Spin conditions in density-matrix bounds: PbC, (4e, 5o)

The bond length is set to 2.19 Å. H is the Coulomb Hamiltonian of 4 electrons in the 5 natural orbitals of a CASSCF/def2-SVP (core potential on Pb) solution, averaged equally over ³B₂ and ¹A₁, with 12 inner orbitals (7 a₁, 1 a₂, 2 b₁, 2 b₂) kept full. This finite model is defined by its integrals in double precision, and its lower bounds say nothing about the continuum.

Orbitals (C2v labels; main atomic weights):
1 (b₁): π; C 2p 53%, Pb 6p 46%
2 (b₂): π; C 2p 69%, Pb 6p 30%
3 (a₁): σ; C 2p 71%, Pb 6p 19%
4 (b₁): π*; Pb 6p 54%, C 2p 46%
5 (b₂): π*; Pb 6p 69%, C 2p 30%

The determinant Φ with occupations |21100⟩ and unpaired spins up lies at −229.4641 hartree. E is H's lowest triplet eigenvalue, in millihartree (mEh) from there, and −E will be called the correlation energy. How much does each way of imposing the spin tighten the lower bound, and can the bounds order the triplet and the singlet of this H?

Energy bounds are rounded outwards (lower ones down, upper ones up). The gaps and percentages that follow come from the printed numbers.

⟨H⟩ is linear in the one- and two-electron density matrices (the moments), so its minimum under conditions that every state obeys is a lower bound, here certified in interval arithmetic. The minimizing moments are called the optimum. With annihilators a, occupations n = a†a and their total N, ⟨B†B⟩ ≥ 0 for any linear combination B of monomials aa (D), a†a† (Q) or a†a (G). For aaa (T1) or a†aa (T2), the three-electron terms cancel in ⟨B†B + BB†⟩ ≥ 0. T2′ is ⟨B†B + CC†⟩ ≥ 0, where C is of type a†aa and B adds single annihilators to it.

Full CI (12 ³B₂ functions) gives a state Ψ with the leading weights |21100⟩ 0.822, |01120⟩ 0.083, |11110⟩ 0.056, |10111⟩ 0.031, |20101⟩ 0.0039, |00121⟩ 0.0027 and occupations 1.739, 0.962, 1.000, 0.260, 0.040. Another triplet lies only about 3.0 mEh higher, so an optimum may resemble a mixture of states more than Ψ. Ψ proves E ≤ −66.582 and is numerically exact, so a lower bound's gap to that is its own slack. The lowest singlet (¹A₁, led by |22000⟩ 0.514, |20200⟩ 0.228) is at most −27.208 and the lowest quintet (⁵B₂, led by |11110⟩ 0.984, |10111⟩ 0.016) is at most −27.2.

With only ⟨X(N − 4)⟩ = 0, for X = 1 or a†a, every spin is admitted. ⟨X(S_z − 1)⟩ = 0 admits every S ≥ 1. ⟨S²⟩ = 2 on spin-averaged moments admits mixtures, such as 2/3 singlet and 1/3 quintet (2/3×0 + 1/3×6 = 2). Those trial states give 2/3×(−27.208) + 1/3×(−27.2) ≈ −27.2, which is above E, so this mixture does no harm. One can also fix ⟨S²⟩ together with any S_z of the triplet. In the top component, S_z = 1, which is Ψ's and has 3 ↑ and 1 ↓ electrons, ⟨S₋S₊⟩ = 2 − 1×2 = 0, so ⟨XS₊⟩ = 0 as well.

Lower bounds on E, with gaps over the correlation energy:
imposed | moments | DQG | DQG+T1 | DQG+T1+T2′ | seconds | ⟨S²⟩ at DQG
no spin | 70 | −86.8 (30%) | −80.66 (21%) | −73.59 (11%) | 0.04/0.06/0.1 | 2.66
S², averaged | 70 | −84.43 (27%) | −80.66 (21%) | −72.41 (8.8%) | 0.04/0.04/0.1 | 2.00
S_z = 1 alone | 153 | −72.73 (9.2%) | −69.63 (4.6%) | −67.957 (2.1%) | 0.08/0.1/0.3 | 2.14
S², S_z = 0 | 153 | −84.00 (26%) | −79.77 (20%) | −71.92 (8.0%) | 0.04/0.1/0.4 | 2.00
S², S_z = 1, S₊ | 153 | −71.77 (7.8%) | −69.49 (4.4%) | −67.187 (0.91%) | 0.08/0.1/0.4 | 2.00

The top component closes 71% of the averaged DQG gap.

With S_z = 1 alone, the DQG optimum breaks ⟨XS₊⟩ = 0 for X = a†₂↓a₂↑.
term of XS₊ | Ψ | that optimum
a†₁↑a†₂↓a₂↑a₁↓ | −0.009 | 0.011
n₂↓ − n₂↑n₂↓ | 0.012 | 0.033
a†₂↓a†₃↑a₃↓a₂↑ | 0.013 | 0.030
a†₂↓a†₄↑a₄↓a₂↑ | −0.017 | 0.001
a†₂↓a†₅↑a₅↓a₂↑ | 0.000 | −0.016
sum | −0.001 (0 before rounding) | 0.059

Even in the top component, the DQG optimum violates T1, for example on orbitals 2 [π] and 5 [π*]. For B = a₅↑a₂↓a₂↑ (braces are anticommutators), {B†, B} = n₂↑n₂↓n₅↑ + (1−n₂↑)(1−n₂↓)(1−n₅↑) = 1 − n₂↑ − n₂↓ − n₅↑ + n₂↑n₂↓ + n₂↑n₅↑ + n₂↓n₅↑ has the mean 0.003 in Ψ, but −0.007 in that optimum. Alone, this inequality gives E ≥ −71.67, closing 1.9% of the gap.

There too, the DQG optimum violates T2, for example on orbitals 1, 2 [π] and 4, 5 [π*]. Take B₁ = a†₄↓a₅↑a₂↑ and B₂ = a†₁↓a₅↑a₂↑.
rounded mean of | Ψ | DQG
{B₁†, B₁} = n₂↑(1−n₄↓)n₅↑ + (1−n₂↑)n₄↓(1−n₅↑) = n₄↓ − n₂↑n₄↓ + n₂↑n₅↑ − n₄↓n₅↑ | 0.001 | 0.000
{B₂†, B₂} = (1−n₁↓)n₂↑n₅↑ + n₁↓(1−n₂↑)(1−n₅↑) | 0.001 | −0.001
{B₁†, B₂} = −[n₂↑n₅↑ − (1−n₂↑)(1−n₅↑)]a†₁↓a₄↓ = (1 − n₂↑ − n₅↑)a†₁↓a₄↓ | 0.000 | −0.005
The last column's −0.001 for B₂ is already impossible, and the cross term makes it worse. For B = B₁ + B₂, ⟨B†B + BB†⟩ = 0.000 − 0.001 − 2×0.005 = −0.011, against 0.002 in Ψ. Alone, this 2×2 block gives E ≥ −71.72, closing 1.0% of the gap.

With averaged moments, the DQG optimum violates T1, for example on orbitals 2 [π] and 5 [π*]. For B = a₅↑a₂↓a₂↑, {B†, B} = n₂↑n₂↓n₅↑ + (1−n₂↑)(1−n₂↓)(1−n₅↑) = 1 − n₂↑ − n₂↓ − n₅↑ + n₂↑n₂↓ + n₂↑n₅↑ + n₂↓n₅↑ has the mean 0.019 in the averaged Ψ, but −0.041 in that optimum.

The singlet is bounded with averaged moments and ⟨S²⟩ = 0. With the top component's bounds and the two trial energies, that encloses its height above the triplet.
conditions | singlet ≥ | at least | at most
DQG | −40.93 | −40.93 − (−66.582) = 25.652 | −27.208 − (−71.77) = 44.562
DQG+T1 | −38.75 | −38.75 − (−66.582) = 27.832 | −27.208 − (−69.49) = 42.282
DQG+T1+T2′ | −33.07 | −33.07 − (−66.582) = 33.512 | −27.208 − (−67.187) = 39.979
DQG proves that the triplet is the lower of the two in these orbitals, and the last rung pins the splitting to a width of 6.467, or 16% of the trial energies' difference.